Weighted cluster bounds for the attractive Hubbard model on a branched chain with five sites per cell at n = 3/5

Spin-½ electrons move on an infinite one-dimensional lattice with sites A, B, C, D and E in each cell. Each cell's bonds, with the far end's cell offset in brackets, are of three types:
  α: A–B, B–D
  β: B–C, B–E(1)
  γ: C–E
Coordination numbers are 1 for A and D, 4 for B, and 2 for C and E.

  H = −Σ_bonds t T_ij + Σ_sites U d_i,

with T_ij = Σ_σ (c†_iσ c_jσ + h.c.), n_i = n_i↑ + n_i↓ and d_i = n_i↑ n_i↓. Here t = 1 and U = −8. There are n = 3/5 electrons per site, or 3 per cell, and e is the ground-state energy per site. How well do clusters of 2 to 8 sites, and stars, bound e from below?

Bounds are rounded outwards (lower ones down, upper ones up), and levels are rounded down unless marked “about”. Unless stated otherwise, gaps and percentages come from the printed numbers.

Single bonds. Sharing each site's terms equally among its bonds writes H − μ Σ n_i, with μ = −4.8, as a sum of two-site operators h.
  α, 2 per cell (1 = A, 2 = B): h = −T_12 − 8 d_1 − 2 d_2 + 4.8 n_1 + 1.2 n_2. With N = 0 to 4 electrons the lowest levels are 0, 3 − 0.2√106 ≥ 0.9408, −0.0183, 4 − 0.2√61 ≥ 2.4379 and 2.
  β, 2 per cell (1 = B, 2 = C): h = −T_12 − 2 d_1 − 4 d_2 + 1.2 n_1 + 2.4 n_2. The levels are 0, 1.8 − 0.2√34 ≥ 0.6338, −0.4311, 2.4 − 0.2√29 ≥ 1.3229 and 1.2.
  γ, 1 per cell (1 = C, 2 = E): h = −T_12 − 4(d_1 + d_2) + 2.4(n_1 + n_2). The levels are 0, 1.4, 2.8 − 2√2 ≥ −0.0285, 2.2 and 1.6.
A cell has ⟨Σ n_i⟩ = 3, so e ≥ [2 × (−0.0183) + 2 × (−0.4311) − 0.0285 − 4.8 × 3]/5 ≥ −3.0655.

Stars. Give each site its own terms, with μ = −4.1, and half of each of its bonds. Its neighbours then enter through a single orbital 2, with hopping ½√(Σt²).
  A and D: Σt² = 1², so h = −0.5 T_12 − 8 d_1 + 4.1 n_1, with lowest levels 0, 2.05 − 0.05√1781 ≥ −0.0601, −0.1711, 2.15 − 0.05√1621 ≥ 0.1369 and 0.2 for N = 0 to 4.
  B: Σt² = 4 × 1², so h = −T_12 − 8 d_1 + 4.1 n_1, with lowest levels 0, 2.05 − 0.05√2081 ≥ −0.2309, −0.7387, 2.15 − 0.05√1921 ≥ −0.0415 and 0.2 for N = 0 to 4.
  C and E: Σt² = 2 × 1², so h = −√0.5 T_12 − 8 d_1 + 4.1 n_1, with lowest levels 0, 2.05 − 0.15√209 ≥ −0.1186, −0.3689, 2.15 − 0.05√1721 ≥ 0.0757 and 0.2 for N = 0 to 4.
So e ≥ [2 × (−0.1711) − 0.7387 + 2 × (−0.3689) − 4.1 × 3]/5 ≥ −2.8238.

Upper bounds come from trial states. Uncorrelated sites, filled at random so as to minimize just the on-site terms, have energy −2.4. A BCS state (on-site pair amplitudes up to 0.43) gives e ≤ −2.62995. Matrix-product states of bond dimension 16, 40 and 100 give e ≤ −2.67837, −2.67878 and −2.67885. A gap is the distance from a lower bound to −2.67885, relative to the energy −2.4 + 2.67885 = 0.27885 gained over the uncorrelated sites.

Anderson's clusters. Averaging a ground state over the lattice's symmetries keeps its energy and gives equivalent terms equal means. The equivalent sites are A ~ D and C ~ E. So if a cluster operator h has the same total coefficient, for each type of term, as one cell of H − μ Σ n_i, then 5e − 3μ = ⟨h⟩, which is at least the lowest level λ of h over all sectors of particle number and Sᶻ. Each bound has its own best μ, and a cluster's means refer to a mixture of the lowest states of h with the right density. Several clusters (I, II, …) may share h, and then their λ add. In equal sharing, each of them counts once for every symmetric copy that it has per cell. The table gives the lower bound on e when each total is shared equally, and when the shares are optimized. Sites are named by position, so B1 is site B of cell 1.
row | sites | shape | bonds | largest sector | equal weights | optimized | gap | seconds
(a) | A0 B0 C0; B0 C0 E0 | path; path | 1α 1β; 1β 1γ | 9 | −2.94127 | −2.84270 | 59% | 0.2
(b) | B0 C0 E0; A0 B0 D0 | path; path | 1β 1γ; 2α | 9 | −3.00067 | −2.87037 | 69% | 0.1
(c) | A0 B0 C0 E0 | path | 1α 1β 1γ | 36 | −2.86283 | −2.79385 | 41% | 0.1
(d) | A0 B0 C0 D0 E0 | tree | 2α 1β 1γ | 100 | −2.82532 | −2.75040 | 26% | 0.1
(e) | A0 B0 B1 C1 E1 | path | 1α 2β 1γ | 100 | −2.85060 | −2.79348 | 41% | 0.3
(f) | A0 B0 C0 D0 E0 E1 | tree | 2α 2β 1γ | 400 | −2.75579 | −2.70009 | 7.6% | 0.5
(g) | A0 B0 C0 D0 E0 C1 E1 | tree | 2α 2β 2γ | 1225 | −2.72125 | −2.68781 | 3.2% | 1
(h) | A0 B0 D0 A1 B1 C1 D1 E1 | tree | 4α 2β 1γ | 4900 | −2.74062 | −2.74062 | 22% | 2
(i) | A0 B0 C0 D0 E0 B1 C1 E1 | tree | 2α 3β 2γ | 4900 | −2.77727 | −2.68530 | 2.3% | 13
With equal weights (h) and (i) each lose to some smaller cluster. Optimized, (f) with 6 sites beats every equal-weight row.

Number the sites as listed, from 1. Row (a) has bonds α 12, β 23 in I and β 12, γ 23 in II. Its optimized weights, at μ = −4.19, round to
  h on I = −2 T_12 − 0.8 T_23 − 16 d_1 − 7.76 d_2 + 0.16 d_3 + 8.38 n_1 + 4.03 n_2 − 0.2 n_3.
  h on II = −1.2 T_12 − T_23 − 0.24 d_1 − 14.45 d_2 − 1.71 d_3 + 0.16 n_1 + 7.66 n_2 + 0.92 n_3.
With 0, 1, 2, … electrons the lowest levels are about 0.00, −0.36, −1.068, −1.076, −1.084, 0.67, 0.82 on I; 0.00, −0.06, −0.575, −0.32, −0.573, 0.92, 1.08 on II. The proved minima give e ≥ [−1.08437 − 0.57501 − 4.19 × 3]/5 ≥ −2.84588. A separate certificate, not shown, has less rounded coefficients, and its own minima over all particle numbers give −2.84270.

Row (d) has bonds α 12 24, β 23, γ 35. Its optimized weights, at μ = −4.11, round to
  h = −2(T_12 + T_24)/2 − 2 T_23 − T_35 − 16(d_1 + d_4)/2 − 8 d_2 − 16.13 d_3 + 0.13 d_5 + 8.22(n_1 + n_4)/2 + 4.11 n_2 + 8.19 n_3 + 0.03 n_5.
The levels are about 0.00, −0.11, −1.418, −1.423, −1.426, −1.20, −1.19, −0.97, −0.78, 0.80, 1.10. The proved minimum gives e ≥ [−1.42609 − 4.11 × 3]/5 ≥ −2.75122. A separate certificate with less rounded coefficients gives −2.75040.

Row (f) has bonds α 12 24, β 23 26, γ 35. Its optimized weights, at μ = −4.21, round to
  h = −2(T_12 + T_24)/2 − 1.47 T_23 − 0.53 T_26 − T_35 − 16(d_1 + d_4)/2 − 8 d_2 − 15.05 d_3 − 0.83 d_5 − 0.12 d_6 + 8.42(n_1 + n_4)/2 + 4.21 n_2 + 7.73 n_3 + 0.6 n_5 + 0.09 n_6.
The levels are about 0.00, 0.01, −0.876, −0.76, −0.870, −0.69, −0.70, −0.26, −0.31, 0.42, 0.41, 2.03, 2.10. The proved minimum gives e ≥ [−0.87564 − 4.21 × 3]/5 ≥ −2.70113. A separate certificate with less rounded coefficients gives −2.70009.

Row (g) has bonds α 12 24, β 23 27, γ 35 67. In its certificate, at μ = −4.133, h is the sum over rows of the coefficient times the average of the operators.
operators | equal share | mean at equal shares (uncertified) | optimized coefficient, rounded
d_i on C and E, total −16:
  d_3, d_7 | 1/2 | 0.30 | −15.925
  d_5, d_6 | 1/2 | 0.36 | −0.075
n_i on C and E, total 8.266:
  n_3, n_7 | 1/2 | 0.70 | 8.091
  n_5, n_6 | 1/2 | 0.75 | 0.175
The terms that leave no choice add −2(T_12 + T_24)/2 − 2(T_23 + T_27)/2 − (T_35 + T_67)/2 − 16(d_1 + d_4)/2 − 8 d_2 + 8.266(n_1 + n_4)/2 + 4.133 n_2.
The levels are about 0.00, 0.02, −0.95, −0.93, −1.040, −0.99, −1.040, −0.79, −0.79, −0.56, −0.47, −0.23, −0.11, 1.21, 1.33. The proved minimum gives e ≥ [−1.04014 − 4.133 × 3]/5 ≥ −2.68783. A separate certificate with less rounded coefficients gives −2.68781. Equal weights let ⟨d_5⟩ exceed ⟨d_3⟩ by 0.06, and the optimum brings both to about 0.31.

Reweighting (g) gains 0.03344, or 79% of its gap at equal weights. By the unrounded bounds of separate runs, reweighting only d_i gives under 1% of that gain and only n_i gives under 1%.

The gap 0.00896 of (g) splits among the terms of H by the difference of their uncertified means:
term | coefficient per site | mean in the bound | in the best trial state | part of the gap
T_ij on α bonds | −0.4 | 0.49876 | 0.52056 | −0.00872
T_ij on β bonds | −0.4 | 0.58053 | 0.53488 | 0.01826
T_ij on γ bonds | −0.2 | 0.59400 | 0.52113 | 0.01457
d_i on A and D | −3.2 | 0.07272 | 0.08054 | −0.02502
d_i on B | −1.6 | 0.56125 | 0.57900 | −0.02840
d_i on C and E | −3.2 | 0.31456 | 0.30260 | 0.03827

Result: −2.68530 ≤ e ≤ −2.67885, a gap of 2.3%. The lower bound comes from row (i), by a separate certificate that is not shown. The best mean-field energy found, −2.62995, is too high by 0.04890 to 0.05535.